Which solvable potential comes closest to a deep Gaussian cluster potential with Coulomb repulsion?

In the continuum in three dimensions, H = −10.4∇² + V(r), in MeV and fm, with V(r) = −60e^(−0.2r²) + 6 erf(0.75r)/r. With n radial nodes, bound the levels (n = 0, ℓ = 0), (n = 0, ℓ = 1) and (n = 1, ℓ = 0) by pointwise comparison with solvable potentials. Errors, in brackets, are relative to the binding energy.

Bounds are rounded outwards (lower ones down, upper ones up). Errors and the gap come from the printed numbers.

Let U be V plus the centrifugal term. If U − W ≥ c everywhere, min–max puts each level above c plus W's level, and U − W ≤ c puts it below. Each c is proved in interval arithmetic, for rounded parameters. Only some of the forms tried are listed. On each side the last is the best, leaving aside any that barely improves on a simpler one. Errors are measured from the middle of the node count's interval.

For n = 0, ℓ = 0, U = −60e^(−0.2r²) + 6 erf(0.75r)/r, and a validated node count gives −26.6683 < E < −26.6682.
- The Coulomb form, W = 10.4[s(s − 1)/r² − b/r], has the level 10.4[−b²/(2n + 2s)²]. With s = 1 and b = 1.93: W = −20.072/r and U − W ≥ −24.82, tightest at r ≈ 1.0. Adding 10.4[−(1.93/2)²] ≈ −9.685 gives E ≥ −34.6 (30%).
- The Pöschl–Teller form, W = 10.4[α²s(s − 1)/sinh²(αr) − α²b(b + 1) sech²(αr)], has the level 10.4[−α²(b − s − 2n)²] if b > s + 2n. With α = 0.48, s = 1 and b = 4.36: W = −55.997300736 sech²(0.48r) and U − W ≥ −0.139, tightest at r ≈ 1.3. Adding 10.4[−(0.48·3.36)²] ≈ −27.052 gives E ≥ −27.20 (2.0%).
- From below, the search found no gain from moving s away from 1 in the Coulomb form.
- The oscillator form, W = 10.4[s(s − 1)/r² + b²r²], has the level 10.4[b(4n + 2s + 1)]. With s = 1 and b = 0.874: W = 7.9443104r² and U − W ≤ −52.37, tightest at r ≈ 1.3. Adding 10.4[0.874·3] ≈ 27.27 gives E ≤ −25.1 (5.9%).
- Pöschl–Teller, with α = 0.4, s = 1 and b = 6.01: W = −70.1044864 sech²(0.4r) and U − W ≤ 15.1918, tightest at r ≈ 0 and 1.7. Adding 10.4[−(0.4·5.01)²] ≈ −41.7666 gives E ≤ −26.574 (0.35%).
- From above, the search found no gain from moving s away from 1 in the oscillator form.
The gap is 2.3%. This is how far the two best curves lie from U:
r | 0.33 | 0.7 | 1.2 | 1.9 | 2.7
probability inside r | 2% | 15% | 49% | 86% | 98%
Pöschl–Teller, below | 1.02 | 0.51 | 0.01 | 0.81 | 2.91
Pöschl–Teller, above | 0.03 | 0.06 | 0.05 | 0.03 | 0.94

For n = 0, ℓ = 1, U = −60e^(−0.2r²) + 6 erf(0.75r)/r + 20.8/r², and a validated node count gives −10.948 < E < −10.947.
- Coulomb, with s = 2 and b = 5.01: W = 20.8/r² − 52.104/r and U − W ≥ −0.01, tightest at r ≈ 1.6 and ∞. Adding 10.4[−(5.01/4)²] ≈ −16.32 gives E ≥ −16.4 (50%).
- Pöschl–Teller, with α = 0.52, s = 2 and b = 4.06: W = 5.62432/sinh²(0.52r) − 57.771890176 sech²(0.52r) and U − W ≥ 0, tightest at r ≈ 1.7 and ∞. Adding 10.4[−(0.52·2.06)²] ≈ −11.934 gives E ≥ −11.94 (9.1%).
- Kratzer, with s = 3.62 and b = 15.1: W = 98.63776/r² − 157.04/r and U − W ≤ 35.84, tightest at r ≈ 1.2 and 2.9. Adding 10.4[−(15.1/7.24)²] ≈ −45.239 gives E ≤ −9.3 (15%).
- Pöschl–Teller, with α = 0.44, s = 2.03 and b = 5.21: W = 4.209901696/sinh²(0.44r) − 65.143039104 sech²(0.44r) and U − W ≤ 9.581, tightest at r ≈ 1.1 and 2.3. Adding 10.4[−(0.44·3.18)²] ≈ −20.3607 gives E ≤ −10.77 (1.6%).

For n = 1, ℓ = 0, U = −60e^(−0.2r²) + 6 erf(0.75r)/r, and a validated node count gives −1.911 < E < −1.910.
- Pöschl–Teller, with α = 0.52, s = 1 and b = 4.19: W = −61.153512576 sech²(0.52r) and U − W ≥ 0, tightest at r ≈ 1.8 and ∞. Adding 10.4[−(0.52·1.19)²] ≈ −3.982 gives E ≥ −3.99 (109%).
- Pöschl–Teller, with α = 0.47, s = 1.01 and b = 4.67: W = 0.023203336/sinh²(0.47r) − 60.831565704 sech²(0.47r) and U − W ≤ 5.043, tightest at r ≈ 3.2. Adding 10.4[−(0.47·1.66)²] ≈ −6.331 gives E ≤ −1.28 (33%).

By these comparisons, the step from (n = 0, ℓ = 1) up to (n = 1, ℓ = 0) is between 6.7 and 10.7, which proves their order.